The dipole moment μ_y of guanidine from density matrices under an energy cap

Guanidine, CH₅N₃, has the SMILES NC(N)=N, whose order numbers its heavy atoms. It is held planar, with these (y, z) in Å: N1 (0.84, 0.81), C2 (−0.30, 0.03), N3 (−0.04, −1.32), N4 (−1.52, 0.44), H on N1 (1.77, 0.43), H on N1 (0.76, 1.82), H on N3 (0.88, −1.72), H on N3 (−0.84, −1.94), H on N4 (−1.56, 1.46). Ĥ is the Coulomb Hamiltonian of 8 electrons (24 more are frozen) in 8 orbitals: 1a″² 2a″² 13a′² 3a″² of Hartree–Fock (RHF) in cc-pVDZ, and the lowest 4 of the 9 virtual combinations closest to the STO-3G space. Its rounded integrals define a finite-basis problem, not the continuum one. Energies are in mEh, with totals counted from E(RHF) = −204.139 Eh. The Fock levels are 1a″ −556 (35% on C2), 2a″ −409 (52% on N1), 13a′ −404 (85% on N4), 3a″ −332 (62% on N4), 4a″ 343 (59% on C2), 14a′ 505 (54% on H), 15a′ 529 (46% on H) and 16a′ 589 (53% on H). Percentages are uncertified weights of orbitals on atoms (all H together) and, below, of vectors in excitations i → a of the RHF determinant (only the largest are listed).

ψ is the lowest of 900 ¹A′ states (in Cs), and A is the dipole moment μ_y, Σqy over all charges q, about the centre of nuclear charge (in D). Operators are projected on these states. Enclose ⟨A⟩ in ψ by semidefinite programs over the 580 elements of the one- and two-electron density matrices, given the electron number N, the spin S and an upper bound U on the energy. Bounds are rounded outwards. Widths are taken from the printed bounds; other table entries, intermediate steps and diagnostics use unrounded values.

The one-electron matrix of A has the rounded eigenvalues −6.76, −4.96, −2.21, −0.7, −0.61, 0.63, 6.32, 6.55, and the frozen electrons add −7.70. Filling the unrounded ones from either end with 4 pairs gives A₋ = −37 ≤ A ≤ A₊ = 18.1. Shell by shell, RHF gives −7.700 (frozen electrons) − 2×0.741 (1a″) − 2×2.790 (2a″) + 2×6.191 (13a′) + 2×3.220 (3a″) ≈ 4.06. Every state has ⟨O†O⟩ ≥ 0 for O ~ aa (D), a†a† (Q) and a†a (G), and ⟨O†O + OO†⟩ ≥ 0 for aaa (T1) and a†aa (T2). For O ~ a†a that keep its spin and spatial symmetry, the eigenstate ψ also obeys 12 Brillouin equations ⟨[Ĥ, O]⟩ = 0 (B) and, being the lowest, stability, ⟨[O†, [Ĥ, O]]⟩ ≥ 0 (St). So ⟨A⟩ lies between the extremes of A over all density matrices that pass these tests and have ⟨Ĥ⟩ ≤ U; no gap is needed. With U = −22.17, from full CI, verified dual solutions give these intervals, whose widths are in units of 0.389, the distance from RHF's 4.060 to the uncertified true 3.671:
conditions | largest block | seconds | energy ≥ | ⟨A⟩ | width
D and occupations ≤ 2 | 20 | 0.51 | −2793 | [−25.2, 18.1] | 110
DQ | 20 | 0.67 | −39 | [1.2, 5.1] | 10
DQG | 32 | 1.4 | −24.3 | [3.0, 4.3] | 3.3
DQG + B | 32 | 1.6 | −24.3 | [3.43, 3.87] | 1.1
DQG + T1 + T2 | 256 | 46 | −22.208 | [3.59, 3.75] | 0.41
DQG + T1 + T2 + B | 256 | 44 | −22.208 | [3.640, 3.701] | 0.16

B removes 66% of the DQG width. It cannot raise the energy bound, since the relaxed set is closed under orbital rotations. T1 and T2 take the distance from that bound to U from 2.13 to 0.038, for which a square-root law predicts a width of 1.3×√(0.038/2.13) ≈ 0.17; it is 0.16. Keeping occupations between 0 and 2, DQG + B gives [3.39, 3.93] without D, [3.26, 4.23] without Q and [2.0, 4.1] without G.

On states of this N and S, with the squares O†O sorted by O's spin, the DQG certificates read, with rounded multipliers, A − 3.0 ⪰ 0.142(U − Ĥ) + squares, whose mean in ψ includes 66% from singlet G, 15% from triplet G and 11% from singlet Q; and 4.3 − A ⪰ 0.142(U − Ĥ) + squares, whose mean in ψ includes 57% from singlet G, 18% from triplet G and 12% from singlet Q. DQG's extreme one-electron density matrices (uncertified) differ most in:
element | of A | at the minimum | in ψ | at the maximum
3a″–4a″ | 2.82 | −0.102 | −0.040 | 0.033
13a′–15a′ | 1.78 | −0.042 | −0.007 | 0.015
2a″–4a″ | 0.92 | −0.022 | −0.002 | 0.024
4a″ | 1.61 | 0.052 | 0.039 | 0.033
The minimum has |⟨[Ĥ, O]⟩| = 79 for the rotation of 3a″ into 4a″, and a violated doublet T2 condition, led by a†(4a″) a(4a″) a(3a″). The maximum has |⟨[Ĥ, O]⟩| = 78 for the rotation of 3a″ into 4a″, and a violated doublet T2 condition, led by a†(1a″) a(2a″) a(4a″).

Looser caps give these intervals, beside the extremes over genuine states under the same cap:
cap U | all ¹A′ states (uncertified) | DQG | DQG + B | DQG + B + St
none | – | [−37.0, 18.1] | [−36.1, 14.6] | [−19.6, 10.2]
0 (RHF) | [1.7, 5.6] | [1.6, 5.7] | [2.7, 4.5] | [2.7, 4.4]
−21.8 (CISD) | [3.42, 3.92] | [3.0, 4.3] | [3.41, 3.89] | [3.41, 3.89]
−22.17 (full CI) | [3.634, 3.708] | [3.0, 4.3] | [3.43, 3.87] | [3.43, 3.87]

Under the RHF cap, DQG + B gives a narrower interval than perfect knowledge of which density matrices belong to states would. With no cap, B and St leave 54% of DQG's interval, and B alone 92%. The RHF value, 4.0599, is first excluded by DQG + B, and DQG + T1 + T2 + B proves that correlation in this space lowers ⟨A⟩ by 0.358 to 0.420 D. ⟨A⟩ is positive, as DQ is the first to prove.